A moment hierarchy for Fe₁₃ as an elongated hexagonal pyramid

Sites 1…6 are Fe³⁺ (s = 5/2); sites 7…13 are Fe²⁺ (s = 2). H = Σ J Sᵢ·Sⱼ over 24 bonds (model values, cm⁻¹):
J = 20 on 1–7, 1–13, 2–8, 2–13, 3–9, 3–13, 4–10, 4–13, 5–11, 5–13, 6–12, 6–13
J = 10 on 1–2, 1–6, 2–3, 3–4, 4–5, 5–6
J = 4 on 7–8, 7–12, 8–9, 9–10, 10–11, 11–12
It has 3.6×10⁹ states and 12 site symmetries. Enclose its ground-state energy E₀.

Bounds, including those in the coupled state's steps, are rounded outwards (lower ones down, upper ones up). Gaps and percentages come from the printed bounds.

Luttinger–Tisza. As a matrix, J + diag(μ) ⪰ 0 for μ = 37.3 on {1…6}, 31.2 on {7…12} and 51 on {13}. Then H + ½Σ μSᵢ² is a sum of squares, and E₀ ≥ −½Σ μ s(s+1) = −½(6×37.3×8.75 + 6×31.2×6 + 51×6) ≥ −1693.8. With s² instead, unentangled states have ⟨H⟩ ≥ −1175.8.

Or split H into solvable pieces and their symmetry images, and add up the minima. S(A) sums the spins on the sites A:
  2 S₇·S(1,8,12) ≥ −2×2×(13/2 + 1) = −30 [6 images]
  5 S(1,2,13)² ≥ 0; likewise S(1,6,13)², S(2,3,13)², S(3,4,13)², S(4,5,13)² and S(5,6,13)²
  18 S₁·S₇ ≥ −18×2×(5/2 + 1) = −126; likewise S₂·S₈, S₃·S₉, S₄·S₁₀, S₅·S₁₁ and S₆·S₁₂
Pairs in several pieces get their full J: 18 + 2 = 20 on 1–7; 2×10 = 20 on 1–13; 2×2 = 4 on 7–8 (and pairs equivalent by symmetry). Subtract the squares' s(s+1) terms, 30×6 + 60×8.75 = 705. So E₀ ≥ −6×30 − 6×126 − 705 = −1641. Luttinger–Tisza's optimum would make 2 S₇·S(1,8,12) ≈ −36.1, below its minimum.

From above, couple spins of sizes a and b to c (a ⊗ b → c), step by step. In a coupled state Sᵢ acts as gᵢS(A) (projection theorem), with g = 1 at first. Joining A to B adds the energy K times the product S(A)·S(B), where K = Σ J gᵢgⱼ over the bonds between them:
  Align S(1,3,5) to 15/2: g = 1/3.
  Align S(2,4) to 5: g = 1/2.
  Align S(6,7,9,11) to 17/2: g = 4/17 for s = 2 and 5/17 for s = 5/2.
  Align S(8,10) to 4: g = 1/2.
  S(6,7,9,11) with S₁₂, 17/2 ⊗ 2 → 13/2: product (48.75 − 80.75 − 6)/2 = −19, K = 20×(5/17) + 2×4×(4/17) = 132/17, energy −2508/17; g scales by (80.75 − 19)/48.75 = 19/15 and −4/15.
  S(2,4) with S(6,7,9,11,12), 5 ⊗ 13/2 → 23/2: product (143.75 − 30 − 48.75)/2 = 32.5, K = 0, energy 0; g scales by (30 + 32.5)/143.75 = 10/23 and 13/23.
  S(2,4,6,7,9,11,12) with S(8,10), 23/2 ⊗ 4 → 15/2: product (63.75 − 143.75 − 20)/2 = −50, K = 2×20×(5/23)×(1/2) + 4×4×(988/5865)×(1/2) > 5.6954, energy < −284.77; g scales by (143.75 − 50)/63.75 = 25/17 and −8/17.
  S(1,3,5) with S(2,4,6…12), 15/2 ⊗ 15/2 → 3: product (12 − 63.75 − 63.75)/2 = −57.75, K = 4×10×(125/391)×(1/3) + 2×10×(6175/19941)×(1/3) + 3×20×(4940/19941)×(1/3) > 11.2816, energy < −651.51; g scales by 1/2 and 1/2.
  S(1…12) with S₁₃, 3 ⊗ 2 → 1: product (2 − 12 − 6)/2 = −8, K = 3×20×(1/6) + 2×20×(125/782) + 20×(6175/39882) > 19.490, energy < −155.92.
So E₀ ≤ −2508/17 − 284.77 − 651.51 − 155.92 < −1239.7, with S = 1.

Matrix-product states of spin 0 keeping 10, 30, 100 and 300 multiplets (19 s) certify E₀ ≤ −1354.1, −1367.3, −1369.1 and −1369.1. From below, minimize ⟨H⟩ over moments that obey ⟨O†O⟩ ≥ 0 for O in a growing span of operators, and two commutator conditions that any ground state meets. Quadratics are Sᵢ·Sⱼ, Sᵢ×Sⱼ and the symmetric traceless tensors SᵢᵃSⱼᵇ (also with i = j). Gaps are relative to the best trial energy, −1369.1:
  the identity and the 13 spins, which is Luttinger–Tisza with the best μ (12 moments, <0.1 s): E₀ ≥ −1692.3, gap 24%
  + quadratics on the 24 bonds (122 moments, <0.1 s): E₀ ≥ −1401.1, gap 2.3%
  + quadratics on 57 pairs within distance 2 (303 moments, 0.2 s): E₀ ≥ −1385.5, gap 1.2%
  + quadratics on all 78 pairs (322 moments, 0.4 s): E₀ ≥ −1382.5, gap 0.98%
  + ⟨[H, Sᵢ·Sⱼ×Sₖ]⟩ = 0 (322 moments, 0.4 s): E₀ ≥ −1381.2, gap 0.88%
  + ⟨[O†, [H, O]]⟩ ≥ 0 (322 moments, 2 s): E₀ ≥ −1379.6, gap 0.77%
  + Sᵢ(Sⱼ·Sₖ) and Sᵢ·Sⱼ×Sₖ on connected sites (1966 moments, 10 s): E₀ ≥ −1371.1, gap 0.15%
So −105.47 ≤ E₀/13 ≤ −105.31. Entanglement gains at least −1175.8 + 1369.1 = 193.3 cm⁻¹, and the enclosure's width, 2, is 1.0% of that.

The quadratics gain 309.8 in reaching −1382.5. That bound falls to −1408.0 (8% of the gain lost) without Sᵢ·Sⱼ, falls to −1600.2 (70% of the gain lost) without Sᵢ×Sⱼ and barely changes without the tensors.

Uncertified mean ⟨Sᵢ·Sⱼ⟩ in the last relaxation (trial state in brackets), for 57 of the 78 pairs:
  distance 1: −4.73 (−4.75) on 6 pairs like 1–2, −6.30 (−6.28) on 6 pairs like 1–7, −2.08 (−2.07) on 6 pairs like 1–13, −3.41 (−3.42) on 6 pairs like 7–8
  distance 2: 5.33 (5.35) on 6 pairs like 1–3, −3.75 (−3.81) on 3 pairs like 1–4, 3.75 (3.76) on 12 pairs like 1–8
  distance 3: −4.27 (−4.30) on 12 pairs like 1–9
The pieces' gap of 20% arises as the trial state's unrounded correlations give 2 S₇·S(1,8,12) ≈ −26.3 against −30, 5 S(1,2,13)² ≈ 29 against 0 and 18 S₁·S₇ ≈ −113 against −126.

With ⟨H⟩ at most the trial energy, quadratics and commutators certify that in any ground state ⟨Sᵢ·Sⱼ⟩, averaged over the 6 pairs like 1–13, is in [−2.52, −1.76], out of [−7, 5]. Likewise S(S+1) ≤ 5.3, so the total spin is at most 1.